Testing the correlations of five spins 1

Let Cᵢⱼ = ⟨Sᵢ·Sⱼ⟩, with ħ = 1. Does any state have these values?
  (a) C₁₂ = −0.4, C₁₃ = −1.9, C₁₄ = −0.7, C₁₅ = 0.2, C₂₃ = 0.1, C₂₄ = 0.3, C₂₅ = −1.2, C₃₄ = 0.1, C₃₅ = −0.8, C₄₅ = −0.9
  (b) C₁₂ = −0.8, C₁₃ = −0.2, C₁₄ = −0.1, C₁₅ = −0.7, C₂₃ = −0.4, C₂₄ = −0.5, C₂₅ = −0.5, C₃₄ = −1.1, C₃₅ = −1.6, C₄₅ = 0.2
  (c) C₁₂ = −0.1, C₁₃ = −1.1, C₁₄ = −0.7, C₁₅ = −0.6, C₂₃ = −0.9, C₂₄ = −0.7, C₂₅ = −0.4, C₃₄ = 0.7, C₃₅ = −1, C₄₅ = 0.1

(a) Each lies in a pair's range, [−2, 1]. The total spin S of a group fixes Σ Sᵢ·Sⱼ over its pairs at [S(S+1) − Σ s(s+1)]/2, and two groups with largest spins a ≥ b have a scalar product of at least −b(a + 1). So sums of C have floors, which the tables test on each group of sites.

For three sites, the sum over all pairs is at least (0 − 3·2)/2, at S = 0. The sum from each site in turn to the rest, such as C₁₂ + C₁₃, is at least (−1)·3.
sites | all pairs ≥ −3 | each site with the rest ≥ −3
1 2 3 | −2.2 | −2.3, −0.3, −1.8
1 2 4 | −0.8 | −1.1, −0.1, −0.4
1 2 5 | −1.4 | −0.2, −1.6, −1
1 3 4 | −2.5 | −2.6, −1.8, −0.6
1 3 5 | −2.5 | −1.7, −2.7, −0.6
1 4 5 | −1.4 | −0.5, −1.6, −0.7
2 3 4 | 0.5 | 0.4, 0.2, 0.4
2 3 5 | −1.9 | −1.1, −0.7, −2
2 4 5 | −1.8 | −0.9, −0.6, −2.1
3 4 5 | −1.6 | −0.7, −0.8, −1.7

For four sites, the sum over all pairs is at least (0 − 4·2)/2, at S = 0. The sum from each site in turn to the rest, such as C₁₂ + C₁₃ + C₁₄, is at least (−1)·4. The three ways of splitting them into two pairs give sums such as C₁₃ + C₁₄ + C₂₃ + C₂₄, of at least (−2)·3.
sites | all pairs ≥ −4 | each site with the rest ≥ −4 | two against two ≥ −6
1 2 3 4 | −2.5 | −3, 0, −1.7, −0.3 | −2.2, −0.9, −1.9
1 2 3 5 | −4 | −2.1, −1.5, −2.6, −1.8 | −2.8, −0.9, −4.3
1 2 4 5 | −2.7 | −0.9, −1.3, −1.3, −1.9 | −1.4, −0.8, −3.2
1 3 4 5 | −4 | −2.4, −2.6, −1.5, −1.5 | −1.2, −2.5, −4.3
2 3 4 5 | −2.4 | −0.8, −0.6, −0.5, −2.9 | −1.6, −1.9, −1.3

For five sites, the sum over all pairs is at least (0 − 5·2)/2, at S = 0. The sum from each site in turn to the rest, such as C₁₂ + C₁₃ + C₁₄ + C₁₅, is at least (−1)·5.
sites | all pairs ≥ −5 | each site with the rest ≥ −5
1 2 3 4 5 | −5.2 | −2.8, −1.2, −2.5, −1.2, −2.7

So no state has them: C₁₂ + C₁₃ + C₁₄ + C₁₅ + C₂₃ + C₂₄ + C₂₅ + C₃₄ + C₃₅ + C₄₅ = −0.4 − 1.9 − 0.7 + 0.2 + 0.1 + 0.3 − 1.2 + 0.1 − 0.8 − 0.9 = −5.2 is 4.0% beyond its floor.

(b) Each lies in a pair's range, [−2, 1].

sites | all pairs ≥ −3 | each site with the rest ≥ −3
1 2 3 | −1.4 | −1, −1.2, −0.6
1 2 4 | −1.4 | −0.9, −1.3, −0.6
1 2 5 | −2 | −1.5, −1.3, −1.2
1 3 4 | −1.4 | −0.3, −1.3, −1.2
1 3 5 | −2.5 | −0.9, −1.8, −2.3
1 4 5 | −0.6 | −0.8, 0.1, −0.5
2 3 4 | −2 | −0.9, −1.5, −1.6
2 3 5 | −2.5 | −0.9, −2, −2.1
2 4 5 | −0.8 | −1, −0.3, −0.3
3 4 5 | −2.5 | −2.7, −0.9, −1.4

sites | all pairs ≥ −4 | each site with the rest ≥ −4 | two against two ≥ −6
1 2 3 4 | −3.1 | −1.1, −1.7, −1.7, −1.7 | −1.2, −2.4, −2.6
1 2 3 5 | −4.2 | −1.7, −1.7, −2.2, −2.8 | −1.8, −3.5, −3.1
1 2 4 5 | −2.4 | −1.6, −1.8, −0.4, −1 | −1.8, −1.8, −1.2
1 3 4 5 | −3.5 | −1, −2.9, −1, −2.1 | −3.5, −1.8, −1.7
2 3 4 5 | −3.9 | −1.4, −3.1, −1.4, −1.9 | −3.7, −1.8, −2.3

So no state has them: C₁₂ + C₁₃ + C₁₅ + C₂₃ + C₂₅ + C₃₅ = −0.8 − 0.2 − 0.7 − 0.4 − 0.5 − 1.6 = −4.2 is 5.0% beyond its floor.

(c) Each lies in a pair's range, [−2, 1].

sites | all pairs ≥ −3 | each site with the rest ≥ −3
1 2 3 | −2.1 | −1.2, −1, −2
1 2 4 | −1.5 | −0.8, −0.8, −1.4
1 2 5 | −1.1 | −0.7, −0.5, −1
1 3 4 | −1.1 | −1.8, −0.4, 0
1 3 5 | −2.7 | −1.7, −2.1, −1.6
1 4 5 | −1.2 | −1.3, −0.6, −0.5
2 3 4 | −0.9 | −1.6, −0.2, 0
2 3 5 | −2.3 | −1.3, −1.9, −1.4
2 4 5 | −1 | −1.1, −0.6, −0.3
3 4 5 | −0.2 | −0.3, 0.8, −0.9

sites | all pairs ≥ −4 | each site with the rest ≥ −4 | two against two ≥ −6
1 2 3 4 | −2.8 | −1.9, −1.7, −1.3, −0.7 | −3.4, −1, −1.2
1 2 3 5 | −4.1 | −1.8, −1.4, −3, −2 | −3, −2.6, −2.6
1 2 4 5 | −2.4 | −1.4, −1.2, −1.3, −0.9 | −2.4, −1.3, −1.1
1 3 4 5 | −2.6 | −2.4, −1.4, 0.1, −1.5 | −1.6, −0.9, −2.7
2 3 4 5 | −2.2 | −2, −1.2, 0.1, −1.3 | −1.4, −0.5, −2.5

So no state has them: C₁₂ + C₁₃ + C₁₅ + C₂₃ + C₂₅ + C₃₅ = −0.1 − 1.1 − 0.6 − 0.9 − 0.4 − 1 = −4.1 is 2.5% beyond its floor.